Replacing the long-range repulsion in a 12-dot piece of the triangular lattice by a short-range lower bound

The dots, with one orbital each, lie on a triangular grid:

 1   2   3       4
   5   6   7   8   9
        10  11
          12

The 20 nearest-neighbour bonds are 1–2–3, 5–6–7–8–9, 10–11–12, 1–5, 2–5, 2–6, 3–6, 3–7, 4–8, 4–9, 6–10, 7–10, 7–11, 8–11 and 10–12. The Hamiltonian is H = −t Σ hᵢⱼ + U Σ nᵢ↑nᵢ↓ + Σ Vᵢⱼnᵢnⱼ, where hᵢⱼ = Σσ (c†ᵢσ cⱼσ + h.c.) hops along a bond. Here t = 1 and U = 12, so energies are in units of t. The last sum has each pair of dots once. At r spacings apart, Vᵢⱼ is 3/r rounded to 0.01.

E₀ is the lowest energy of this finite extended Hubbard model with four electrons. How much of the repulsion can a short-range model keep, while staying below it as an operator?

Bounds are rounded outwards (lower ones down, upper ones up), and the uniform repulsion W is rounded down. Errors come from the printed numbers.

Up to one-body terms the repulsion is ½Σᵢⱼ Vᵢⱼnᵢnⱼ, with Vᵢᵢ = U. Some of its rows are:
dot 1: 12.00, 3.00, 1.50, 0.75, 3.00, 1.73, 1.13, 0.83, 0.65, 1.13, 0.87, 0.83
dot 2: 3.00, 12.00, 3.00, 1.00, 3.00, 3.00, 1.73, 1.13, 0.83, 1.50, 1.13, 1.00
dot 3: 1.50, 3.00, 12.00, 1.50, 1.73, 3.00, 3.00, 1.73, 1.13, 1.73, 1.50, 1.13
dot 4: 0.75, 1.00, 1.50, 12.00, 0.83, 1.13, 1.73, 3.00, 3.00, 1.13, 1.50, 1.00
dot 5: 3.00, 3.00, 1.73, 0.83, 12.00, 3.00, 1.50, 1.00, 0.75, 1.73, 1.13, 1.13
dot 6: 1.73, 3.00, 3.00, 1.13, 3.00, 12.00, 3.00, 1.50, 1.00, 3.00, 1.73, 1.50

Put xᵢ = nᵢ − ρᵢ, with ρ = (0.49, 0.36, 0.26, 0.37, 0.34, 0.32, 0.24, 0.24, 0.43, 0.27, 0.32, 0.36) rounded from the density of H's numerical ground state and adjusted so that Σxᵢ = 0; all eigenvalues below are on such neutral vectors. If V − W is positive semidefinite on them, dropping ½x·(V − W)x can only lower the energy. This is Onsager's argument, and it leaves the repulsion W and a one-body potential. The simpler model's ground state, tried in the full H, also gives an upper bound. A uniform on-site W can be as large as V's least eigenvalue, 7.891, whose charge pattern is (0.21, −0.37, 0.32, −0.08, −0.13, 0.33, −0.64, 0.35, −0.12, 0.12, 0.11, −0.10). With W = 7.89, the dropped term's mean in H's numerical ground state is spread over V's eigenvectors as follows.

eigenvalue v | ⟨x²⟩ along it | ½(v − 7.89)⟨x²⟩
7.891 | 0.2777 | 0.0001
7.955 | 0.2978 | 0.010
8.172 | 0.2949 | 0.042
8.497 | 0.3004 | 0.091
8.842 | 0.3411 | 0.162
9.030 | 0.3704 | 0.211
9.771 | 0.2581 | 0.243
9.901 | 0.2500 | 0.251
11.847 | 0.1714 | 0.339
13.773 | 0.0789 | 0.232
16.499 | 0.0535 | 0.230

A small semidefinite program then chooses, for each of three ranges, a W that is positive semidefinite on neutral vectors and makes that mean nearly least, and V − W ⪰ 0 is checked exactly after rounding. The longest-ranged W is not shown. The table has each entry where some W isn't 0.

dot or pair | V | W on-site | W up to one bond
1 | 12.00 | 8.55 | 10.38
2 | 12.00 | 8.10 | 10.16
3 | 12.00 | 8.05 | 9.64
4 | 12.00 | 8.77 | 10.45
5 | 12.00 | 8.48 | 9.75
6 | 12.00 | 7.26 | 9.53
7 | 12.00 | 7.32 | 9.07
8 | 12.00 | 7.93 | 9.71
9 | 12.00 | 9.03 | 10.41
10 | 12.00 | 8.05 | 9.64
11 | 12.00 | 8.04 | 9.44
12 | 12.00 | 8.70 | 10.57
1–2 | 3.00 | 0 | 1.45
1–5 | 3.00 | 0 | 1.23
2–3 | 3.00 | 0 | 1.15
2–5 | 3.00 | 0 | 1.14
2–6 | 3.00 | 0 | 1.01
3–6 | 3.00 | 0 | 0.90
3–7 | 3.00 | 0 | 0.76
4–8 | 3.00 | 0 | 1.21
4–9 | 3.00 | 0 | 1.61
5–6 | 3.00 | 0 | 0.85
6–7 | 3.00 | 0 | 0.80
6–10 | 3.00 | 0 | 0.84
7–8 | 3.00 | 0 | 0.76
7–10 | 3.00 | 0 | 0.69
7–11 | 3.00 | 0 | 0.72
8–9 | 3.00 | 0 | 1.24
8–11 | 3.00 | 0 | 0.80
10–11 | 3.00 | 0 | 0.94
10–12 | 3.00 | 0 | 1.36
11–12 | 3.00 | 0 | 1.17

Each interacting model's energy is certified by Cholesky factorization in every spin sector, in about 1.9 s. The best determinant found, which breaks spin symmetry with |n↑ − n↓| up to 0.52, gives −0.869, which is 0.644 above the last row's upper bound. Errors are measured from that bound, as shares of this correlation energy.

W | largest eigenvalue of V − W | dropped term's mean in H's state | Σ⟨nᵢ↑nᵢ↓⟩ in the simpler model | E₀ ≥ | E₀ ≤ | lower bound's error
none (Hartree) | 16.50 | 12.440 | 0.37 | −15.626 | 2.063 | 2191%
uniform on-site | 8.61 | 1.811 | 0.06 | −3.490 | −1.278 | 307%
on-site | 8.20 | 1.368 | 0.06 | −3.054 | −1.276 | 239%
up to one bond | 3.59 | 0.395 | 0.04 | −1.925 | −1.496 | 64%
up to two bonds | 1.33 | 0.153 | 0.04 | −1.670 | −1.510 | 24%
all of V | 0.00 | 0.000 | 0.04 | −1.514 | −1.513 | –

Cutting V off in the fluctuations x, while keeping the one-body potential, isn't safe. Taking U alone or U and the bonds' Vᵢⱼ as W leaves least eigenvalues of −4.11 and −4.62 in V − W, and gives energies of about 2.049 and −1.367, both above E₀.